Density-matrix bounds for quartet VS as its bond stretches, (9e, 9o)

The bond length is set to r = 1.7, 2.04, 2.4, 3, 3.5 and 4.1 Å. At each point H is the Coulomb Hamiltonian of 9 electrons in the 9 natural orbitals of a ⁴A₂ CASSCF/cc-pVDZ solution, with 15 inner orbitals (9 a₁, 3 b₁, 3 b₂) kept full. The orbitals are instead those of ⁴B₁ at 3.5 and 4.1 Å. This finite model is defined by its integrals in double precision, and its lower bounds say nothing about the continuum.

Orbitals at 2.04 Å (C2v labels; main atomic weights):
1 (b₁), 2 (b₂): π; S 3p 80%, V 3d 18%
3 (a₁): σ; S 3p 77%, V 3d 17%
4 (a₁), 5 (a₂): V 3dδ
6 (a₁): σ on V; V 4s 53%, V 3d 43%
7 (a₁): σ*; V 3d 35%, V 4s 34%
8 (b₁), 9 (b₂): π*; V 3d 75%, S 3p 19%

E(r) is H's lowest quartet eigenvalue, in millihartree (mEh) from −1340.384 hartree. The correlation energy will mean its depth below Φ, the high-spin determinant of these orbitals with most weight in that state (or the lowest, where none has any). How do the lower bounds hold up along this path, and what do they prove about its shape?

Energy bounds are rounded outwards (lower ones down, upper ones up). The gaps and percentages that follow come from the printed numbers.

⟨H⟩ is linear in the one- and two-electron density matrices (the moments), so its minimum under conditions that every state obeys is a lower bound, here certified in interval arithmetic. The minimizing moments are called the optimum. With annihilators a, occupations n = a†a and their total N, ⟨B†B⟩ ≥ 0 for any linear combination B of monomials aa (D), a†a† (Q) or a†a (G). For aaa (T1) or a†aa (T2), the three-electron terms cancel in ⟨B†B + BB†⟩ ≥ 0. With S_z = S = 3/2, the sum rules are ⟨X(N↑ − 6)⟩ = ⟨X(N↓ − 3)⟩ = ⟨XS₊⟩ = 0 for X = 1 or a†a.

Full CI gives the trial state Ψ, which is numerically exact, so the gaps below are the lower bounds' own slack.
r | state | natural occupations | weight of Φ | correlation energy | E ≤
1.7 Å | ⁴A₂ | 1.94 1.94 1.93 1.00 1.00 1.00 0.07 0.06 0.06 | 0.89 | 109 | −6.431
2.04 Å | ⁴A₂ | 1.91 1.91 1.91 1.00 1.00 0.99 0.10 0.09 0.09 | 0.84 | 115 | −114.769
2.4 Å | ⁴A₂ | 1.94 1.94 1.88 1.00 1.00 1.00 0.12 0.06 0.06 | 0.86 | 85.2 | −96.287
3 Å | ⁴A₂ | 1.97 1.97 1.62 1.00 1.00 1.00 0.38 0.03 0.03 | 0.72 | 89.5 | −32.978
3.5 Å | ⁴B₁ | 1.99 1.99 1.00 1.00 1.00 1.00 1.00 0.01 0.01 | < 0.01 | 108 | −9.771
4.1 Å | ⁴B₁ | 1.99 1.99 1.00 1.00 1.00 1.00 1.00 0.01 0.01 | < 0.01 | 103 | 27.618
At 3.5 Å and 4.1 Å, Φ is a poor reference. It may lie well above the Hartree–Fock determinant, which would make the relative gaps there look smaller.

Lower bounds, with each gap as a share of the correlation energy:
r | DQ | DQG | DQG+T1 | DQG+T1+T2
1.7 Å | −849 (773%) | −13.30 (6.3%) | −11.08 (4.3%) | −7.356 (0.85%)
2.04 Å | −1138 (890%) | −124.22 (8.2%) | −121.38 (5.7%) | −116.731 (1.7%)
2.4 Å | −1501 (1649%) | −104.85 (10%) | −101.48 (6.1%) | −97.218 (1.1%)
3 Å | −1728 (1894%) | −42.46 (11%) | −37.90 (5.5%) | −33.488 (0.57%)
3.5 Å | −1685 (1551%) | −20.83 (10%) | −15.72 (5.5%) | −9.901 (0.12%)
4.1 Å | −1750 (1726%) | 12.76 (14%) | 19.23 (8.1%) | 27.230 (0.38%)
mean seconds | 1 | 1.5 | 3.1 | 23

Next is the DQG optimum, uncertified. An eigenvalue is the least value of a condition's mean square over B with coefficients of norm 1 (– if above −10⁻⁵). At 3 Å, 3.5 Å and 4.1 Å another quartet is so close that the optimum may resemble a mixture of states.
r | DQG gap | largest difference from Ψ's occupations | T1 eigenvalue | T2 eigenvalue | gap closed by T1
1.7 Å | 6.869 | 0.012 | −0.0071 | −0.012 | 32%
2.04 Å | 9.451 | 0.026 | −0.0077 | −0.018 | 30%
2.4 Å | 8.563 | 0.023 | −0.0086 | −0.017 | 39%
3 Å | 9.482 | 0.19 | −0.011 | −0.019 | 48%
3.5 Å | 11.059 | 0.39 | −0.0060 | −0.010 | 46%
4.1 Å | 14.858 | 0.46 | −0.023 | −0.020 | 44%

At 2.04 Å, Ψ has the leading weights |222111000⟩ 0.838, |221111100⟩ 0.026, |112111011⟩ 0.017 (digits are occupations of that point's natural orbitals, in order). The DQG optimum violates T1, for example on orbitals 4, 5 [V 3dδ] and 8, 9 [π*]. Take B₁ = a₉↑a₈↑a₅↓ and B₂ = a₅↓a₅↑a₄↑ (braces are anticommutators).
rounded mean of | Ψ | DQG
{B₁†, B₁} = n₅↓n₈↑n₉↑ + (1−n₅↓)(1−n₈↑)(1−n₉↑) = 1 − n₅↓ − n₈↑ − n₉↑ + n₅↓n₈↑ + n₅↓n₉↑ + n₈↑n₉↑ | 0.894 | 0.872
{B₂†, B₂} = n₄↑n₅↑n₅↓ + (1−n₄↑)(1−n₅↑)(1−n₅↓) | 0.004 | 0.008
{B₁†, B₂} = [n₅↓ + (1−n₅↓)]a†₈↑a†₉↑a₅↑a₄↑ = a†₈↑a†₉↑a₅↑a₄↑ | 0.059 | 0.104
In the last column the cross term's size exceeds the Cauchy–Schwarz limit √(0.872×0.008) = 0.084. For B = B₁ − 7B₂, ⟨B†B + BB†⟩ = 0.872 + 49×0.008 − 14×0.104 = −0.192, against 0.264 in Ψ. Alone, this 2×2 block gives E ≥ −124.16, closing 0.6% of the gap.

That optimum also violates T2, for example on orbitals 1, 2 [π], 5 [V 3dδ] and 8, 9 [π*]. Take B₁ = a†₅↑a₉↓a₈↓, B₂ = a†₅↑a₉↓a₁↓ and B₃ = a†₅↑a₂↓a₁↓.
rounded mean of | Ψ | DQG
{B₁†, B₁} = (1−n₅↑)n₈↓n₉↓ + n₅↑(1−n₈↓)(1−n₉↓) = n₅↑ − n₅↑n₈↓ − n₅↑n₉↓ + n₈↓n₉↓ | 0.9286 | 0.9164
{B₂†, B₂} = n₁↓(1−n₅↑)n₉↓ + (1−n₁↓)n₅↑(1−n₉↓) | 0.0312 | 0.0357
{B₃†, B₃} = n₁↓n₂↓(1−n₅↑) + (1−n₁↓)(1−n₂↓)n₅↑ | 0.0108 | 0.0010
{B₁†, B₂} = [(1−n₅↑)n₉↓ − n₅↑(1−n₉↓)]a†₈↓a₁↓ = −(n₅↑ − n₉↓)a†₈↓a₁↓ | 0.0685 | 0.0710
{B₁†, B₃} = [(1−n₅↑) + n₅↑]a†₈↓a†₉↓a₂↓a₁↓ = a†₈↓a†₉↓a₂↓a₁↓ | 0.0307 | 0.0211
{B₂†, B₃} = [n₁↓(1−n₅↑) − (1−n₁↓)n₅↑]a†₉↓a₂↓ = (n₁↓ − n₅↑)a†₉↓a₂↓ | −0.0050 | −0.0061
For B = B₁ − 4B₂ − 15B₃, the last column gives ⟨B†B + BB†⟩ = 0.9164 + 16×0.0357 + 225×0.0010 − 8×0.0710 − 30×0.0211 − 120×0.0061 = −0.2204, against 1.7888 in Ψ. Alone, this 3×3 block gains next to nothing.

At 4.1 Å, where the DQG gap is largest in mEh, Ψ has the leading weights |221111100⟩ 0.990, |201211101⟩ 0.0022, |021111120⟩ 0.0021. The DQG optimum violates T2, for example on orbitals 1, 4 [S 3pπ] and 7 [V 3dσ]. For B = a†₇↑a₄↓a₁↓, {B†, B} = n₁↓n₄↓(1−n₇↑) + (1−n₁↓)(1−n₄↓)n₇↑ = n₇↑ + n₁↓n₄↓ − n₁↓n₇↑ − n₄↓n₇↑ has the mean 0.001 in Ψ, but −0.019 in that optimum. Alone, this inequality gives E ≥ 13.04, closing 1.9% of the gap.

That optimum also violates T1, for example on orbitals 3 [V 4sσ] and 7 [V 3dσ]. For B = a₇↓a₇↑a₃↓, {B†, B} = n₃↓n₇↑n₇↓ + (1−n₃↓)(1−n₇↑)(1−n₇↓) = 1 − n₃↓ − n₇↑ − n₇↓ + n₃↓n₇↑ + n₃↓n₇↓ + n₇↑n₇↓ has the rounded mean 0.000 in Ψ, but −0.022 in that optimum. Alone, this inequality gives E ≥ 12.98, closing 1.5% of the gap.

One point's lower bound and another's upper bound enclose E(4.1 Å) − E(2.04 Å), which the trial energies put at 142.387.
conditions | at least | at most | width over that
DQG | 12.76 − (−114.769) = 127.529 | 27.618 − (−124.22) = 151.838 | 17%
DQG+T1 | 19.23 − (−114.769) = 133.999 | 27.618 − (−121.38) = 148.998 | 11%
DQG+T1+T2 | 27.230 − (−114.769) = 141.999 | 27.618 − (−116.731) = 144.349 | 1.7%
DQG proves that 2.04 Å is the lowest of these points in this orbital space, whereas DQ cannot rule out 1.7 Å, 2.4 Å, 3 Å, 3.5 Å or 4.1 Å.